14 electrons in a three-dimensional parabolic dot

N = 14 electrons have H = Σ½(pᵢ² + rᵢ²) + ΣV(rᵢⱼ) on ℝ³, in oscillator units, with V = 0.25/r for each of 91 pair distances r. This is Hooke's atom with ω = 16 in atomic units. E is the ground-state energy.

Bounds are rounded outwards (lower ones down, upper ones up), and the constants in the tangent bound in the safe direction. Gaps come from the printed numbers.

Filling shells gives 2 × 1.5 + 6 × 2.5 + 6 × 3.5 = 39 for V = 0, of which 37.5 is internal. Keeping fractions x of the internal kinetic energy and y of the trap leaves 37.5√(xy).

Tangent: convexity in r² gives 1/r ≥ 3/(2 × 2.55) − r²/(2 × 2.55³). Over 91 pairs that uses 14 × 0.25/2.55³ ≤ 0.21109 of the trap, so E ≥ 1.5 + 37.5√0.78891 + 34.125/2.55, at least 48.19.

Pairs: give them 0.05 of the kinetic energy and 0.26 of the trap, as 0.1p²/14 + 0.26r²/28 + 0.25/r each. Its levels are certified to be at least 0.1720 if even and 0.1745 if odd, and the Young diagram [2⁷] allows the most even pairs, (91 − 35)/2 = 28. So E ≥ 1.5 + 37.5√(0.95 × 0.74) + 28 × 0.1720 + 63 × 0.1745 ≥ 48.75. Giving them everything, as Hall and Post do, yields 42.75.

Onsager: centre a countercharge 14 on the centre of mass, ρ = 0, filling a ball of radius 2.5. Its potential is at least 21(1 − ρ²/18.75)/2.5, and its self-energy is 117.6/2.5. Spreading each electron in a ball of radius 2.5/∛14 costs at most 0.9∛14/2.5. As field energy is positive, ΣV + 0.22400 × ½Σρᵢ² ≥ 0.25 × (70.560 − 12.147) up to rounding, so E ≥ 1.5 + 37.5√0.77600 + 14.603, at least 49.13.

From above, average the C(12, 6) determinants of least quanta at internal frequency Ω. By relative quanta q, with 1/r in units of √(Ω/2π):
q | pairs | ⟨1/r⟩ | product
0 | 2381/176 | 2 | 27.057
1 | 1053/22 | 4/3 | 63.818
2 | 1053/88 | 7/6 | 13.960
3 | 180/11 | 1 | 16.364
4 | 225/176 | 11/12 | 1.172
The sum is 122.371, so the energy is 1.5 + 18.75(Ω + 1/Ω) + 12.205√Ω, and Ω = 0.86 gives E ≤ 50.75.

Relative to the shift 50.75 − 39, the gaps are 22% for the tangent, 17% for pairs and 14% for Onsager, so 49.13 ≤ E ≤ 50.75.

For other N:
N | free | tangent point | tangent bound | radius | Onsager | Ω | upper
7 | 15.5 | 2.25 | 17.87 | 2.25 | 17.94 | 0.9 | 18.55
13 | 35.5 | 2.5 | 43.45 | 2.45 | 44.22 | 0.87 | 45.68
15 | 42.5 | 2.6 | 53.00 | 2.5 | 54.16 | 0.85 | 55.93
28 | 96 | 2.9 | 130.17 | 2.75 | 135.65 | 0.8 | 139.71